Partition function of an Ising spin glass on a 2×4 grid with both diagonals

Spins σ = ±1 on sites a to h have H = −ΣJσσ′ over 16 bonds.
J = 1: ab, af, bc, be, bf, cf, cg, ch, dg, dh, fg, gh
J = −1: ae, bg, cd, ef
Bound ln Z at kT = 2.

Bounds are rounded outwards (lower ones down, upper ones up), and the gaps between them come from the printed numbers.

As a trial state, keep only the tree ae, af, bf, cf, cg, dh, gh. Correlations multiply along it, with t = tanh(1/2) = 0.4621, so the other bonds' J⟨σσ⟩ are: ab via f, t²; bc via f, t²; be via fa, −t³; bg via fc, −t³; cd via gh, −t³; ch via g, t²; dg via h, t²; ef via a, t²; fg via c, t². Gibbs–Bogoliubov adds (6t² − 3t³)/T to 8 ln 2 + 7 ln cosh(1/2), so ln Z ≥ 6.878. Retuning the tree's correlations gives 7.104, with cf moving most, to 0.74.

If a random tree contains each bond with probability ρ, then H is the mean of tree models with couplings J/ρ, and convexity bounds ln Z from above. With the three trees
ab, bf, bg, cd, cf, ch, ef
ab, ae, af, bc, cg, dh, gh
af, bc, be, cg, dg, dh, fg
equally likely, ln Z ≤ 8 ln 2 + (10/3) ln cosh(3/4) + (11/3) ln cosh(3/2) ≤ 9.543. Over all 2,304 spanning trees, ρ is the effective resistance: 1/3 on bf, cg; 5/12 on bc, bg, cf, fg; 11/24 on ab, af, be, cd, ch, dg, ef, gh; 1/2 on ae, dh. That gives 9.390.

Any n sites can hold Σρ ≤ n − 1, and within that limit the best ρ evens out |J|/ρ. The densest part is the whole graph, with Σ|J| = 16 for seven tree bonds. So ln Z ≤ 8 ln 2 + 7 ln cosh(8/7) ≤ 9.372, whatever the signs.

Splitting Z by the relative signs of some spins merges them into one, which feels the sum of their fields. Each line bounds one branch's ln Z with its own best ρ, after any constant ΣJσσ′/T among the merged spins.
b = f: field 2a + 2c; 1/2 + 7 ln 2 + 5 ln cosh(1) + ln cosh(1/2) ≤ 7.6411
b = −f: field 2e − 2g; −1/2 + 7 ln 2 + 5 ln cosh(1) + ln cosh(1/2) ≤ 6.6411
b = f = a: field 2c − e; 3/2 + 6 ln 2 + 4 ln cosh(1) + ln cosh(1/2) ≤ 7.5142
b = f = −a: field 2c + e; −1/2 + 6 ln 2 + 4 ln cosh(1) + ln cosh(1/2) ≤ 5.5142
b = −f = a: field e − 2g; −1/2 + 6 ln 2 + 4 ln cosh(1) + ln cosh(1/2) ≤ 5.5142
b = −f = −a: field 3e − 2g; −1/2 + 6 ln 2 + ln cosh(3/2) + 4 ln cosh(1) ≤ 6.2495
b = f = a = e: field 2c; 1 + 5 ln 2 + 4 ln cosh(1) ≤ 6.201
b = f = a = −e: field 2c; 2 + 5 ln 2 + 4 ln cosh(1) ≤ 7.201
b = f = −a = e: field 2c; 5 ln 2 + 4 ln cosh(1) ≤ 5.201
b = f = −a = −e: field 2c; −1 + 5 ln 2 + 4 ln cosh(1) ≤ 4.201
b = −f = a = e: field −2g; 5 ln 2 + 4 ln cosh(1) ≤ 5.201
b = −f = a = −e: field −2g; −1 + 5 ln 2 + 4 ln cosh(1) ≤ 4.201
b = −f = −a = e: field −2g; 1 + 5 ln 2 + 4 ln cosh(1) ≤ 6.201
b = −f = −a = −e: field −2g; −2 + 5 ln 2 + 4 ln cosh(1) ≤ 3.201
The table sums Z over these branches and those of further splits, giving each its own retuned tree for the lower bound. The spins are picked greedily for the upper bound, in an untimed search. Gaps are relative to ln Z − 8 ln 2, which by enumeration is 1.782.
spins merged | ln Z ≥ | ln Z ≤ | gap | time
bf | 7.242 | 7.955 | 40% | 0.06 s
bfa | 7.242 | 7.955 | 40% | 0.1 s
bfae | 7.242 | 7.955 | 40% | 0.2 s
bfaec | 7.255 | 7.972 | 40% | 0.3 s

Of twelve rings of 3 bonds, abe, bcg, bef, bfg, cdg and cdh are frustrated; of 17 rings of 4 bonds, 10 are frustrated. Enumeration gives the levels −10 (×2), −8 (×8), −6 (×18), −4 (×32), … and ln Z = 7.327. Bethe's choice ρ = 1 gives 7.467. At other temperatures, without branching, ln Z is bounded as follows.
T | tree ≥ | exact | reweighted ≤
8 | 5.61 | 5.67 | 5.83
4 | 5.87 | 6.03 | 6.64
1 | 11.15 | 11.26 | 16.77
1/2 | 20.76 | 20.77 | 32.70